Four protons in the 0i13/2 shell with a 1/r repulsion: bounds on the lowest I = 9 level

Four protons occupy one j = 13/2 orbit, a finite basis of 14 states. In MeV,
H = 2 n₀ + 1.76 n₂ + 1.59 n₄ + 1.49 n₆ + 1.43 n₈ + 1.41 n₁₀ + 1.47 n₁₂,
where n_J counts the pairs of angular momentum J = 0, 2, …, 12. The pair energies are the matrix elements of 1/r between oscillator orbitals, scaled and rounded. Bound E, the lowest of the three levels with total spin I = 9.

Bounds are rounded outwards (lower ones down, upper ones up), and the certificate's collected terms down. Gaps and percentages come from the printed numbers.

⟨H⟩ depends only on the mean n_J ≥ 0, so minimizing it under any conditions that every state obeys bounds E from below. There are 4·3/2 = 6 pairs, so E ≥ 6·1.41 = 8.46. Written as a sum over pairs, I² fixes X = 6 n₂ + 20 n₄ + 42 n₆ + 72 n₈ + 110 n₁₀ + 156 n₁₂ at I(I + 1) + 4·2·j(j + 1) = 90 + 390 = 480. These sum rules give 8.5547, at n₈ = 90/19 and n₁₀ = 24/19.

The square of the rank-k multipole operator (k = 2, …, 13) can't be negative. Recoupled into pairs, it is G_k = 4 + 2 Σ R_k(J) n_J ≥ 0, with R_k(J) = −14{13/2 13/2 J; 13/2 13/2 k} (a 6j symbol). With v particles unpaired (the seniority), the quasi-spin Casimir gives n₀ = (4 − v)(12 − v)/28. Only v = 4 occurs here, so n₀ = 0.

Of these 13 inequalities the minimum violates one. Each step imposes the violated one that raises the bound most. Bounds come from the unrounded minima.
1. G₂ = 4 + (260 n₀ + 213 n₂ + 115 n₄ − 6 n₆ − 106 n₈ − 125 n₁₀ + 13 n₁₂)/130 is −14/13 there. Imposing G₂ ≥ 0 gives E ≥ 8.6275, at n₆ = 28/17, n₈ = 34/19 and n₁₀ ≈ 2.56.
Now all 13 hold. For a certificate, subtract the conditions with rounded multipliers, collect terms, and give all 6 pairs the lowest coefficient:
H ≥ H − 0.0676 G₂ + 0.000266 (X − 480)
≥ −0.39808 + 1.86480 n₀ + 1.65083 n₂ + 1.53552 n₄ + 1.50429 n₆ + 1.50427 n₈ + 1.50426 n₁₀ + 1.50473 n₁₂
≥ −0.39808 + 6·1.50426 ≥ 8.6274. The unrounded certificate, which isn't printed, proves the stronger 8.6275.
Leaving out one group at a time, the linear program falls to 8.5547 without the even-rank G_k, and can spare seniority or the odd-rank G_k.

Trial states in this sector bound E from above. One of greatest G₂, with n_J ≈ 0, 0.73, 1.18, 0.23, 1.41, 0.90, 1.55, gives E ≤ 9.0676. The best I = 9 vector in 26 determinants (20 ms), with n_J ≈ 0, 0.12, 0.98, 0.74, 1.77, 1.57, 0.83, gives E ≤ 8.8228. The best vector's excess of 0.1954 MeV over 8.6274 comes from the certificate's terms (multiplier times value in the unrounded state), led by 0.0676·2.16 for G₂ (75%), 0.03126·0.975 for n₄ (16%) and 0.14657·0.123 for n₂ (9%).

For O of the form a†a†a† (T1) or a†a†a (T2), the three-body terms of O†O + OO† ≥ 0 cancel, which leaves 34 matrix conditions on the n_J, of size ≤ 7. Step 1 violates two, above all T2 at rank 11/2. That one implies 165 n₀ + 195 n₂ + 149 n₄ + 19 n₆ − 11 n₈ − 27 n₁₀ + 56 n₁₂ ≥ 0, where step 1 has −58, and this cut alone gives 8.6312. With all 34, a minimum (uncertified) has n_J ≈ 0, 0.00, 0.32, 1.31, 1.93, 2.19, 0.25.
conditions | E ≥ | gap | time
sum rules | 8.5547 | 45% | <1 ms
linear program | 8.6275 | 33% | 1 ms
+ T1 | 8.6275 | 33% | 30 ms
+ T2 | 8.6765 | 25% | 70 ms
Gaps to the upper bound are shares of the 0.59 MeV spread of the pair energies. So 8.6765 ≤ E ≤ 8.8228 MeV, with the lower bound from the T2 row, whose own certificate isn't printed.

Nearby spins have these numbers of levels, two lower bounds and upper bound.
I | levels | linear program | + T1, T2 | E ≤
5 | 3 | 8.6435 | 8.7018 | 8.7479
6 | 5 | 8.6403 | 8.6956 | 8.7829
7 | 3 | 8.6366 | 8.6895 | 8.8580
8 | 6 | 8.6323 | 8.6834 | 8.7400
9 | 3 | 8.6275 | 8.6765 | 8.8228
10 | 5 | 8.6222 | 8.6690 | 8.7907
11 | 3 | 8.6163 | 8.6608 | 8.7116
12 | 4 | 8.6100 | 8.6519 | 8.7258
A further trial vector, of unrestricted spin, puts the ground state at or below 8.6395. Run on all 19 possible spins, listed or not, the linear program leaves 7 ≤ I ≤ 18 for it, the least bound among the rest being 8.6403 at I = 6. Adding T1 and T2 leaves 14 ≤ I ≤ 18, the least bound among the rest being 8.6423 at I = 13.